A lower bound from overlapping impurity models for a 16-site piece of the square lattice in the Hubbard model

The sites, with one orbital each, lie on a square grid:

 1   2   3       4   5
     6   7   8   9  10
        11  12  13
        14  15  16

The 21 nearest-neighbour bonds are 1–2–3, 4–5, 6–7–8–9–10, 11–12–13, 14–15–16, 2–6, 3–7, 4–9, 5–10, 7–11, 8–12, 9–13, 11–14, 12–15 and 13–16. The Hamiltonian is H = −t Σ hᵢⱼ + U Σ nᵢ↑nᵢ↓, where hᵢⱼ = Σσ (c†ᵢσ cⱼσ + h.c.) hops along a bond. Here t = 1 and U = 6, so energies are in units of t.

We bound E₀, the lowest energy of this finite lattice model with 14 electrons, by writing H as small impurity models plus free electrons.

Bounds are rounded outwards (lower ones down, upper ones up). Gaps and their percentages come from the printed numbers.

The one-electron levels are ±2.982, ±2.230, ±2.033, ±1.274, ±1.095, ±0.424 and 0 (four times), so 14 free electrons leave an open shell, with two in the four orbitals at 0. The best determinant found, which breaks spin symmetry with |n↑ − n↓| up to 0.90, gives −8.403 and a matrix-product state of bond dimension 320 gives E₀ ≤ −10.404. The difference, 2.001, serves as the correlation energy.

Let P be the spin-summed density matrix of free electrons at a temperature τ. For τ = 1, the best of seven tried for single sites, the chemical potential is −0.38 and the occupations, each rounded from its full value, are 1.86, 1.73, 1.68, 1.42, 1.34, 1.02, 0.81 (×4), 0.62, 0.37, 0.32, 0.16, 0.14 and 0.07. In P, site i is tied to just one other orbital, its bath fᵢ ∝ Σ Pᵢⱼcⱼ over j ≠ i. Since 6n↑n↓ = 3(n − 1)² + 3(n − 1), we take from H, for each site, the two-orbital piece 3(nᵢ − 1)² − vΣσ(c†ᵢσfᵢσ + h.c.) + a(nᵢ − 1) + b(Σσ f†ᵢσfᵢσ − 1), with fᵢ normalized. What remains has no interaction, and the lowest energies of all the parts add up to a lower bound, although the fᵢ overlap. A piece's lowest energy is taken over all electron numbers. Below, fᵢ is row i of 100P, rounded and without its smallest entries, for the first of the equivalent sites; v, a and b are tuned; and the slack is the piece's mean in the symmetry-averaged trial state less its bound.

sites | fᵢ ∝ | v | a | b | energy ≥ | slack
1 | 40c₂ − 4c₇ + 2c₃ + 2c₆ | 0.39 | 1.77 | 0.14 | −0.2502 | 0.111
2 | 40c₁ + 36c₃ + 36c₆ + 4c₇ − 4c₈ − 4c₁₁ | 0.86 | 1.51 | 0.08 | −0.8818 | 0.259
3, 6 | 36c₂ + 34c₇ + 5c₆ − 3c₁₂ + 2c₁ + 2c₈ + 2c₁₁ − 2c₁₄ | 0.46 | 1.7 | 0.07 | −0.3337 | 0.232
4, 10 | 38c₅ + 34c₉ + 5c₁₀ − 3c₁₂ + 2c₈ + 2c₁₃ − 2c₁₆ | 0.55 | 1.69 | 0.16 | −0.4388 | 0.230
5 | 38c₄ + 38c₁₀ − 4c₈ + 4c₉ − 4c₁₃ | 0.64 | 1.64 | 0.16 | −0.5571 | 0.198
7 | 34c₃ + 34c₆ + 33c₈ + 33c₁₁ − 5c₁₃ − 5c₁₅ − 4c₁ + 4c₂ + 3c₁₂ | 0.83 | 1.6 | 0.19 | −0.8318 | 0.285
8 | 33c₇ + 33c₉ + 32c₁₂ − 5c₁₄ − 5c₁₆ − 4c₂ − 4c₅ + 3c₁₁ + 3c₁₃ + 2c₃ + 2c₄ + 2c₆ + 2c₁₀ | 0.66 | 1.65 | 0.11 | −0.5939 | 0.277
9 | 34c₄ + 34c₁₀ + 33c₈ + 33c₁₃ − 5c₁₁ − 5c₁₅ + 4c₅ + 3c₁₂ | 0.84 | 1.62 | 0.32 | −0.8323 | 0.300
11 | 37c₁₄ + 33c₇ + 32c₁₂ − 6c₁₆ − 5c₉ − 4c₂ + 4c₁₅ + 3c₈ + 2c₃ + 2c₆ | 0.64 | 1.6 | 0.1 | −0.5597 | 0.267
12 | 32c₈ + 32c₁₁ + 32c₁₃ + 31c₁₅ + 4c₁₄ + 4c₁₆ − 3c₃ − 3c₄ − 3c₆ + 3c₇ + 3c₉ − 3c₁₀ | 0.74 | 1.57 | 0.12 | −0.6996 | 0.365
13 | 37c₁₆ + 33c₉ + 32c₁₂ − 6c₁₄ − 5c₇ − 4c₅ + 4c₁₅ + 3c₈ + 2c₄ + 2c₁₀ | 0.63 | 1.6 | 0.14 | −0.5404 | 0.255
14 | 37c₁₁ + 37c₁₅ − 6c₁₃ − 5c₈ + 4c₁₂ − 2c₃ − 2c₆ + 2c₁₆ | 0.61 | 1.66 | 0.15 | −0.5186 | 0.219
15 | 37c₁₄ + 37c₁₆ + 31c₁₂ − 5c₇ − 5c₉ + 4c₁₁ + 4c₁₃ | 0.68 | 1.62 | 0.22 | −0.6044 | 0.252
16 | 37c₁₃ + 37c₁₅ − 6c₁₁ − 5c₈ + 4c₁₂ − 2c₄ − 2c₁₀ + 2c₁₄ | 0.6 | 1.69 | 0.24 | −0.4973 | 0.192

The 16 pieces add up to at least −8.9121. H's one-body matrix less theirs has eigenvalues e = −2.7991, −2.3062, −2.1779, −1.8339, −1.7997, −1.7987, −1.7984, −1.7963, −1.7947, −1.7928, −1.7927, −1.7591, −1.7235, −1.5563, −1.2655 and −0.7453, and the remainder is Σ e(n − 1) over those orbitals, plus (U/2)(14 − 16) = −6. With 14 electrons Σ e(n − 1) is at least −0.288, so E₀ ≥ −6 − 0.288 − 8.9121 = −15.2001. The 16 pieces' slacks add up to 3.904, which is 81% of the 4.7961 between this and the upper bound.

With P unrounded, τ sets how far the baths reach. A piece can also be a bond with its baths (orthogonalized to it and each other), any one-body terms and tuned shares of U. Each bound is found and verified in about 0.3 s for sites and 2.4 s for bonds, and gaps are shares of the correlation energy.

τ | neighbours' share of Σ Pᵢⱼ², i ≠ j | E₀ ≥ from 16 sites | gap | E₀ ≥ from 21 bonds | gap
0.1 | 81% | −16.644 | 312% | −13.997 | 180%
0.2 | 85% | −16.247 | 292% | −13.785 | 169%
0.3 | 88% | −15.885 | 274% | −13.622 | 161%
0.5 | 93% | −15.388 | 249% | −13.298 | 145%
0.7 | 96% | −15.190 | 239% | −13.027 | 131%
1 | 98% | −15.123 | 236% | −12.775 | 118%
2 | 99.6% | −15.202 | 240% | −12.839 | 122%

Without baths, the bounds and gaps are −20.077 (483%) for sites, −17.487 (354%) for bonds and −15.452 (252%) for triples. At best, −12.775 ≤ E₀ ≤ −10.404. At other U, the best of those temperatures give:

U | best determinant | E₀ ≤ | τ | E₀ ≥ from sites | gap | τ | E₀ ≥ from bonds | gap
1 | −17.229 | −17.449 | 0.1 | −18.480 | 469% | 0.1 | −18.026 | 262%
2 | −14.527 | −15.299 | 0.3 | −17.532 | 289% | 0.7 | −16.529 | 159%
4 | −10.553 | −12.248 | 0.7 | −16.140 | 230% | 1 | −14.156 | 113%
8 | −7.184 | −9.225 | 2 | −14.439 | 255% | 2 | −11.894 | 131%